An off-centre donor in a parabolic well and a perpendicular magnetic field

The confinement has ω_z = 0.25, and B = 1 lies along z. In effective atomic units and without spin, H = ½(p + A)² + 0.03125(z − 1)² − 1/r, with A = (−½y, ½x, 0). Enclose E, the lowest level with L_z = m = 0, in the 3D continuum.

Bounds, including intermediate ones, are rounded outwards (lower ones down, upper ones up). Gaps and percentages come from the printed numbers.

In this sector H = H₀ − 1/r with H₀ = ½p² + 0.125ρ² + 0.03125z² − 0.0625z + 0.03125, where ρ² = x² + y². Its transverse frequency is 0.5. Its spectrum in the sector starts at E₀ = 0.5 + 0.5·0.25 = 0.625.

Dropping the harmonic terms leaves the Coulomb level n = 1, so E ≥ −1/2. By the diamagnetic inequality, 0.43(p + A)² − 1/r ≥ −0.5/0.86. The rest of H is at least 0.1167, so E ≥ −0.4647. Giving 0.41p² to the attraction puts its level n = 1 at −0.5/0.82. Then H₀ − 0.41p² starts at 0.625·√0.18 ≥ 0.2651. Together, E ≥ −0.3447. From above, the trial function e^(−λr) with nℓ = 1s has ⟨H⟩ = 0.5λ² − λ + 0.03125 + (9/32)/λ², and λ = 1.3 gives E ≤ −0.2573.

To prove E ≥ ε, show that H − ε has no negative eigenvalue. For a share t of the kinetic energy, write H − ε = [t(p² + λ²)/2 − 1/r] + W. The bracket is diagonal in the Sturmians, which are Coulomb functions with the common exponent λ and ⟨1/r⟩ = 1. Its entries are tλn − 1, with n = radial nodes + ℓ + 1, so only the first few are negative. If W ≥ 0, then W ≥ WP(PWP)⁻¹PW for any projector P (Aronszajn), and with P on a few Sturmians that leaves a finite matrix. For one function φ, with w = ⟨s, Wφ⟩ on each Sturmian s, the determinant changes sign, so that one negative eigenvalue is lifted, if ⟨φ, Wφ⟩ + Σw²/(tλn − 1) < 0. Sturmians left out of a table have w = 0.

Take t = 0.604, λ = 1.5 and ε = −0.2881. Then H₀ − 0.302p² starts at 0.625·√0.396 ≥ 0.39330. That is at least ε + tλ²/2 = 0.3914, so W ≥ 0. For the single Sturmian φ with nℓ = 1s,
  Wφ = [0.594/r − 0.80565 + 0.125ρ² + 0.03125z² − 0.0625z]φ.
The table has each operator's element between s and φ at λ = 1. By scaling, w is their sum with the weights −0.80565/1.5 = −0.5371, 0.125/1.5³ ≈ 0.037037, 0.03125/1.5³ ≈ 0.0092593 and −0.0625/1.5² ≈ −0.027778, plus 0.594 for s = φ.
s (nℓ) | overlap | ρ² | z² | z | w | tλn − 1 | w²/(tλn − 1)
1s | 1 | 2 | 1 | 0 | 0.14023 | −0.094 | −0.20920
2s | −√2/2 | −3√2 | −3√2/2 | 0 | 0.20301 | 0.812 | 0.050755
2p | 0 | 0 | 0 | √2 | −0.039284 | 0.812 | 0.0019005
3s | 0 | 2√3 | √3 | 0 | 0.14434 | 1.718 | 0.012127
3p | 0 | 0 | 0 | −√2/2 | 0.019642 | 1.718 | 2.25e-4
3d | 0 | −√6 | √6 | 0 | −0.068041 | 1.718 | 0.0026947
4s | 0 | −1 | −1/2 | 0 | −0.041667 | 2.624 | 6.62e-4
4d | 0 | 1 | −1 | 0 | 0.027778 | 2.624 | 2.94e-4
The last column and ⟨φ, Wφ⟩ = 0.14023 add up to −3.1e-4 < 0. That lifts the bracket's only negative entry, so E ≥ −0.2881.

A mixture φ = Σ c·s does better, at t = 0.6, λ = 1.5 and ε = −0.284. Then H₀ − 0.3p² starts at 0.625·√0.4 ≥ 0.39528. That covers ε + tλ²/2 = 0.391. With ⟨X⟩ for ⟨s, Xφ⟩ at λ = 1.5,
  w = ⟨s, Wφ⟩ = 0.6·n·c − 0.80975⟨1⟩ + 0.125⟨ρ²⟩ + 0.03125⟨z²⟩ − 0.0625⟨z⟩.
s (nℓ) | c | ⟨1⟩ | ⟨ρ²⟩ | ⟨z²⟩ | ⟨z⟩ | w | tλn − 1 | w²/(tλn − 1)
1s | 20 | 14.276 | 13.340 | 6.6698 | 0 | 2.316 | −0.1 | −53.64
2s | −2 | −11.278 | −27.632 | −13.816 | 0 | 2.847 | 0.8 | 10.13
2p | 0 | 0 | 0 | 0 | 14.149 | −0.8843 | 0.8 | 0.9775
3s | −1 | −0.3670 | 18.51 | 9.255 | 0 | 1.100 | 1.7 | 0.7118
3p | 0 | 0 | 0 | 0 | −6.575 | 0.4109 | 1.7 | 0.099
3d | 0 | 0 | −15.46 | 15.46 | 0 | −1.449 | 1.7 | 1.235
4s | 0 | 1.1547 | 2.4408 | 1.2204 | 0 | −0.5918 | 2.6 | 0.13
4p | 0 | 0 | 0 | 0 | −2.037 | 0.1273 | 2.6 | 0.0062
4d | 0 | 0 | 3.256 | −3.256 | 0 | 0.3053 | 2.6 | 0.036
5s | 0 | 0 | −7.306 | −3.653 | 0 | −1.027 | 3.5 | 0.30
5p | 0 | 0 | 0 | 0 | 1.2172 | −0.07608 | 3.5 | 0.0017
5d | 0 | 0 | 4.193 | −4.193 | 0 | 0.3931 | 3.5 | 0.044
6s | 0 | 0 | 2.095 | 1.048 | 0 | 0.2946 | 4.4 | 0.020
6d | 0 | 0 | −1.568 | 1.568 | 0 | −0.1470 | 4.4 | 0.0049
Here Σ cw = 39.53 and the last column sums to −39.94. Their total is negative, so E ≥ −0.284.

Now P takes all Sturmians with n ≤ N. The upper bound is Rayleigh–Ritz's in the same shells, with its own λ, and both are checked in interval arithmetic.
N | functions | λ | t | lower | upper | gap/binding | seconds, given λ
1 | 1 | 1.4 | 0.662 | −0.2869 | −0.257 | 0.033 | 0.03
2 | 3 | 1.9 | 0.42 | −0.2842 | −0.2740 | 0.011 | 0.01
3 | 6 | 1.5 | 0.601 | −0.28232 | −0.2807 | 0.0018 | 0.01
5 | 15 | 1.5 | 0.601 | −0.281934 | −0.281807 | 1.4e-4 | 0.01
7 | 28 | 2 | 0.3858 | −0.2818721 | −0.2818634 | 9.6e-6 | 0.02
10 | 55 | 2.5 | 0.262 | −0.281866983 | −0.281866926 | 6.3e-8 | 0.02
The binding energy obeys 0.906866926 ≤ E₀ − E ≤ 0.906866983, and relative gaps use its lower end. The earlier lower bounds fall short of the best upper one by 24% (free atom), 20% (diamagnetic inequality), 6.9% (shared kinetic energy), 0.69% (one-function projection) and 0.24% (mixture).

Perturbation theory from −1/2 adds 0.3125 at first order, and −0.2834 (ℓ = 0), −9/1024 (ℓ = 1) and −15/512 (ℓ = 2) at second order. Its total, −0.509, is below the best lower bound by 25% of the binding energy.

Keeping only the lowest angular momenta, at N = 5 and the same λ, with t searched afresh:
max ℓ | its weight in ψ at N = 10 (uncertified) | lower | upper
0 | 0.9920 | −0.28236 | −0.2750
1 | 0.0047 | −0.28231 | −0.2778
2 | 0.0032 | −0.281939 | −0.28165
3 | 7.4e-5 | −0.281935 | −0.28175

The best Ritz function's moments (uncertified), with the first trial's in brackets, are ⟨1/r⟩ ≈ 1.22 (1.30), ⟨ρ²⟩ ≈ 1.06 (1.18), ⟨z²⟩ ≈ 0.669 (0.592) and ⟨z⟩ ≈ 0.110 (0).

Other levels, bounded the same way:
sector | level | lower | upper | level − E ≥ | ≤
m = −1 | 1 | 0.10823 | 0.10824 | 0.39009 | 0.39011
m = −2 | 1 | 0.21980 | 0.21981 | 0.50166 | 0.50168
m = −3 | 1 | 0.27824 | 0.27825 | 0.56010 | 0.56012

Varying the offset, which leaves E₀ the same:
offset | binding at least | at most
0.1 | 0.93441 | 0.93442
0.6 | 0.92466 | 0.92468
1 | 0.90686 | 0.90687
1.3 | 0.88769 | 0.88771